Rydberg blockade on a 27-site patch of the kagome lattice, at detuning Δ = 1.5

27 atoms sit on a triangular grid of spacing 1 (dots are empty):
   .   .   .   1   .   .   .
 .   .   2   3   4   5   .   .
   .   .   6   .   7   .   .
 .   .   8   9  10  11  12  13
   .   .   .  14   .   .   .
15  16  17  18  19  20   .   .
   .   .  21   .  22   .   .
 .   .  23  24  25  26   .   .
   .   .   .  27   .   .   .
A radius of 2.3 blockades 114 pairs. No such pair may be doubly excited. In units of half the Rabi frequency, H = −Σ σˣᵢ − Δk on the allowed configurations, where k counts excited atoms and Δ = 1.5. Bound the lowest energy E₀.

Bounds, including those on Hψ/ψ, ⟨k⟩ and the cliques' levels, are rounded outwards (lower ones down, upper ones up). Widths come from the printed bounds.

Keeping the blockade only inside the cliques {1,3,4,5,7}, {2,6,8,9}, {10,11,14,19,20}, {12,13}, {15}, {16,17,18,21,23}, {22,24,25,26,27} enlarges the space, which can only lower the energy. Each clique is then a superatom whose drive grows as √size, with lowest level −(1.5 + √(2.25 + 4×5))/2 > −3.109, −(1.5 + √(2.25 + 4×4))/2 > −2.887, −(1.5 + √(2.25 + 4×2))/2 > −2.351 and −(1.5 + √(2.25 + 4×1))/2 = −2, so E₀ ≥ −4×3.109 − 2.887 − 2.351 − 2 = −19.674.

Off-diagonal elements are ≤ 0, so E₀ ≥ min Hψ/ψ for any ψ > 0 (Barta). The N(k) configurations with k excitations leave at most F(k) atoms free to be excited. Take ψ = 0.7ᵏ. Then Hψ/ψ (last column) is lowest for an excited set that leaves the most free:
k | N | such a set | its free atoms | F | −k/0.7 − 1.5k − 0.7F ≥
0 | 1 | {} | {1…27} | 27 | −18.9
1 | 27 | {13} | {1…10,14…27} | 24 | −19.73
2 | 237 | {13,15} | {1…10,14,18…27} | 21 | −20.56
3 | 839 | {5,13,15} | {2,6,8,9,14,18…27} | 15 | −19.29
4 | 1246 | {2,5,13,15} | {14,18…27} | 11 | −19.42
5 | 718 | {2,5,13,14,15} | {23…27} | 5 | −18.15
6 | 141 | {2,5,13,14,15,23} | {26} | 1 | −18.28
7 | 1 | {2,5,13,14,15,23,26} | {} | 0 | −20.5
So this ψ gives E₀ ≥ −20.56. From above, ψ = 0.8ᵏ weights the rows by N×0.64ᵏ ≈ 1, 17.3, 97.1, 220, 209, 77.1, 9.69, 0.0440. The unrounded weights give ⟨k⟩ ≥ 3.408, so E₀ ≤ −(1.5 + 2/0.8)⟨k⟩ ≤ −13.63.

Now let ψ be any function of k. Barta gives E₀ ≥ −18.97 if every ratio r(k) = ψ(k+1)/ψ(k) has F(k)r(k) ≤ 18.97 − 1.5k − k/r(k−1). Rounding each down:
  r(0) = 18.97/27 → 0.7025
  r(1) = (18.97 − 1.5 − 1/0.7025)/24 → 0.6686
  r(2) = (18.97 − 3 − 2/0.6686)/21 → 0.618
  r(3) = (18.97 − 4.5 − 3/0.618)/15 → 0.641
  r(4) = (18.97 − 6 − 4/0.641)/11 → 0.6117
  r(5) = (18.97 − 7.5 − 5/0.6117)/5 → 0.6592
  r(6) = (18.97 − 9 − 6/0.6592)/1 → 0.868
and finally 18.97 − 10.5 − 7/0.868 ≈ 0.41 ≥ 0. This is a tridiagonal eigenproblem with squared off-diagonals (k+1)F(k) = 27, 48, 63, 60, 55, 30, 7. Rayleigh's upper bound replaces F(k) by its mean (k+1)N(k+1)/N(k), giving 27, 2²×237/27 ≈ 35.1, 3²×839/237 ≈ 31.9, 4²×1246/839 ≈ 23.8, 5²×718/1246 ≈ 14.4, 6²×141/718 ≈ 7.07, 7²×1/141 ≈ 0.348.

Or each excited atom brings its own factor:
atoms | neighbours | factor | true occupation ≈
13, 15 | 13: {11,12} | 1.2 | 0.73
1, 27 | 1: {2…7} | 0.8 | 0.11
2, 26 | 2: {1,3,4,6,8,9} | 0.91 | 0.26
12, 16 | 12: {5,7,10,11,13,20} | 0.66 | 0.03
5, 23 | 5: {1,3,4,7,10,11,12} | 0.91 | 0.36
3, 25 | 3: {1,2,4…10} | 0.33 | 0.02
4, 24 | 4: {1,2,3,5,6,7,9,10,11} | 0.55 | 0.05
6, 22 | 6: {1,2,3,4,7,8,9,10,14} | 0.48 | 0.06
8, 20 | 8: {2,3,6,9,10,14,16,17,18} | 0.73 | 0.20
7, 21 | 7: {1,3,4,5,6,9,10,11,12,14} | 0.48 | 0.09
11, 17 | 11: {4,5,7,9,10,12,13,14,19,20} | 0.48 | 0.01
9, 19 | 9: {2,3,4,6,7,8,10,11,14,17,18,19} | 0.52 | 0.06
14 | 14: {6…11,17…22} | 0.85 | 0.12
10, 18 | 10: {3…9,11,12,14,18,19,20} | 0.38 | 0.02
Of the 3210 configurations, none is worse than the first of these three:
  {3,12,14,16,25} excited, none free: −7.5 − 2/0.33 − 2/0.66 − 1/0.85 ≥ −17.768
  {2,5,13,14,16,25} excited, none free: −9 − 2/0.91 − 1/1.2 − 1/0.85 − 1/0.66 − 1/0.33 ≥ −17.754
  {2,5,13,14,15,23,26} excited, none free: −10.5 − 4/0.91 − 2/1.2 − 1/0.85 ≥ −17.739
So E₀ ≥ −17.768, against −20.56 with one factor.

Barta's and Rayleigh's bounds, each optimized separately, with parameters counted after symmetry and widths relative to the 4.4939 that driving provably gains below −10.5:
  ψ(k), from the two tridiagonal eigenvalues (7 parameters): [−18.9655, −13.7886], 115%
  a factor per excited atom (14 parameters, 0.1 s): [−17.7210, −14.8522], 64%
  × a function of k (20 parameters, 0.1 s): [−16.7703, −14.8767], 42%
  × a factor per free atom (33 parameters, 0.3 s): [−15.4898, −14.9777], 11%
  × pair factors at distance 2 in the blockade graph (97 parameters, 3 s): [−15.2446, −14.9865], 5.7%
  eigenvector (all 3210 configurations): [−14.9940, −14.9939]

Eigenvectors also give E₀ ≥ −14.0056 at Δ = 1.25 and −16.0656 at 1.75. By concavity in Δ, the ground state's ⟨k⟩ lies between 4(14.9939 − 14.0056) = 3.9532 and 4(16.0656 − 14.9939) = 4.2868.